A two-dimensional donor with Rashba coupling, in a Zeeman field

In effective atomic units, H = ½p² + (σ_xp_y − σ_yp_x) − 0.1σ_z − 1/r, with Pauli matrices σ. Enclose E, the lowest level with J_z = L_z + σ_z/2 = 1/2, in the 2D continuum.

Bounds, including intermediate ones, are rounded outwards (lower ones down, upper ones up), and each ε up to which W ≥ 0 is proved is rounded down. Gaps and percentages come from the printed numbers.

Without the attraction, H₀ has the lowest band ½p² − √(p_y² + p_x² + 0.1²). At its minimum the spin makes an angle with the field whose cosine is 0.1, and the energy is E₀ = −1²/2 − 0.1²/2 = −0.505.

Absorbing the coupling into a matrix gauge field costs at most (1 + 1)/2, so the diamagnetic inequality gives E ≥ −2 − 1 − 0.1 = −3.1. Giving 0.33p² to the attraction puts its lowest level in this sector, n = 1/2, at −2/0.66. Then the band of H₀ − 0.33p² starts at −1²/0.68 − 0.34·0.1²/2 ≥ −1.473. Together, E ≥ −4.504. From above, the trial function e^(−λr) with n, m, spin = 1/2, 0, ↑ has ⟨H⟩ = 0.5λ² − 2λ − 0.1, and λ = 2 gives E ≤ −2.1.

To prove E ≥ ε, show that H − ε has no negative eigenvalue. For a share t of the kinetic energy, write H − ε = [t(p² + λ²)/2 − 1/r] + W. The bracket is diagonal in the Sturmians, which are Coulomb functions with the common exponent λ and ⟨1/r⟩ = 1. Its entries are tλn − 1, with n = radial nodes + |m| + ½, so only the first few are negative. If W ≥ 0, then W ≥ WP(PWP)⁻¹PW for any projector P (Aronszajn), and with P on a few Sturmians that leaves a finite matrix. For one function φ, with w = ⟨s, Wφ⟩ on each Sturmian s, the determinant changes sign, so that one negative eigenvalue is lifted, if ⟨φ, Wφ⟩ + Σw²/(tλn − 1) < 0. Sturmians left out of a table have w = 0.

Take t = 0.59, λ = 2.5 and ε = −3.1. Then the band of H₀ − 0.295p² starts at −1²/0.82 − 0.41·0.1²/2 ≥ −1.22157. That is at least ε + tλ²/2 = −1.25625, so W ≥ 0. For the single Sturmian φ with n, m, spin = 1/2, 0, ↑,
  Wφ = [0.5125/r − 0.025 + (σ_xp_y − σ_yp_x) − 0.1σ_z]φ.
The table has each operator's element between s and φ at λ = 1. By scaling, w is their sum with the weights −0.025/2.5 = −0.01, 1 and −0.1/2.5 = −0.04, plus 0.5125 for s = φ.
s (n, m, spin) | overlap | σ_xp_y − σ_yp_x | σ_z | w | tλn − 1 | w²/(tλn − 1)
1/2, 0, ↑ | 1/2 | 0 | 1/2 | 0.4875 | −0.2625 | −0.9054
3/2, 0, ↑ | −1/2 | 0 | −1/2 | 0.02500 | 1.2125 | 5.2e-4
3/2, 1, ↓ | 0 | √2/2 | 0 | 0.7071 | 1.2125 | 0.4124
The last column and ⟨φ, Wφ⟩ = 0.4875 add up to −0.0050 < 0. That lifts the bracket's only negative entry, so E ≥ −3.1.

A mixture φ = Σ c·s does better, at t = 0.71, λ = 1.8 and ε = −2.96. Then the band of H₀ − 0.355p² starts at −1²/0.58 − 0.29·0.1²/2 ≥ −1.72559. That covers ε + tλ²/2 = −1.8098. With ⟨X⟩ for ⟨s, Xφ⟩ at λ = 1.8,
  w = ⟨s, Wφ⟩ = 0.522·n·c + 1.34⟨1⟩ + ⟨σ_xp_y − σ_yp_x⟩ − 0.1⟨σ_z⟩.
s (n, m, spin) | c | ⟨1⟩ | ⟨σ_xp_y − σ_yp_x⟩ | ⟨σ_z⟩ | w | tλn − 1 | w²/(tλn − 1)
1/2, 0, ↑ | 20 | 4.7222 | −3.5355 | 4.7222 | 7.540 | −0.361 | −157.5
3/2, 0, ↑ | 3 | −3.056 | −1.225 | −3.056 | −2.665 | 0.917 | 7.745
3/2, 1, ↓ | −5 | −3.6855 | 14.142 | 3.6855 | 4.920 | 0.917 | 26.40
5/2, 0, ↑ | 0 | −1.667 | 3.536 | −1.667 | 1.469 | 2.195 | 0.98
5/2, 1, ↓ | −1 | 1.017 | 3.674 | −1.017 | 3.833 | 2.195 | 6.693
7/2, 0, ↑ | 0 | 0 | 1.225 | 0 | 1.225 | 3.473 | 0.43
7/2, 1, ↓ | 0 | 0.7857 | 0 | −0.7857 | 1.131 | 3.473 | 0.37
Here Σ cw = 114.4 and the last column sums to −114.9. Their total is negative, so E ≥ −2.96.

Now P takes all Sturmians with n ≤ N. The upper bound is Rayleigh–Ritz's in the same shells, with its own λ, and both are checked in interval arithmetic.
N | functions | λ | t | lower | upper | gap/binding | seconds, given λ
1/2 | 1 | 2.5 | 0.59 | −3.10 | −2.10 | 0.41 | 0.008
3/2 | 3 | 2.4 | 0.595 | −2.9551 | −2.914 | 0.017 | 0.01
5/2 | 5 | 2.4 | 0.594 | −2.94617 | −2.9429 | 0.0013 | 0.01
9/2 | 9 | 2.4 | 0.594 | −2.9455690 | −2.9455590 | 4.1e-6 | 0.01
13/2 | 13 | 2.4 | 0.59 | −2.945567141 | −2.945567111 | 1.2e-8 | 0.009
The binding energy obeys 2.440567111 ≤ E₀ − E ≤ 2.440567141, and relative gaps use its lower end. The earlier lower bounds fall short of the best upper one by 6.3% (diamagnetic inequality), 64% (shared kinetic energy), 6.3% (one-function projection) and 0.59% (mixture).

Perturbation theory from −2 adds −0.1 at first order, and −1 (|m| = 1) at second order. Its total, −3.100, is below the best lower bound by 6.3% of the binding energy.

At N = 5/2 and λ = 2.4, a small t leaves more Sturmians with tλn < 1, and a large t makes W ≥ 0 fail sooner:
t | 1/(tλ) | W ≥ 0 is proved up to ε = | lower
0.06 | 6.94 | −0.710 | none found
0.1 | 4.17 | −0.849 | none found
0.3 | 1.39 | −1.582 | −2.9535
0.594 | 0.701 | −2.945 | −2.94617
0.79 | 0.527 | −4.658 | −4.66

The best Ritz function's moments (uncertified), with the first trial's in brackets, are ⟨1/r⟩ ≈ 4.19 (4.00), ⟨r⟩ ≈ 0.466 (0.500), ⟨σ_xp_y − σ_yp_x⟩ ≈ −1.57 (0) and ⟨σ_z⟩ ≈ 0.641 (1.00). The weights of abs(m) = 0 and 1 are 0.8204 and 0.1796.

Other levels, bounded the same way:
sector | level | lower | upper | level − E ≥ | ≤
J_z = −1/2 | 1 | −2.8231 | −2.8230 | 0.1224 | 0.1226
J_z = 3/2 | 1 | −1.0978 | −1.0977 | 1.8477 | 1.8479
J_z = −3/2 | 1 | −1.0723 | −1.0722 | 1.8732 | 1.8734

Varying the Zeeman field:
Zeeman field | E₀ | binding at least | at most
0 | −0.5 | 2.3828 | 2.3829
0.05 | −0.50125 | 2.4126 | 2.4127
0.1 | −0.505 | 2.4405 | 2.4406
0.2 | −0.52 | 2.4909 | 2.4910
0.4 | −0.58 | 2.5687 | 2.5688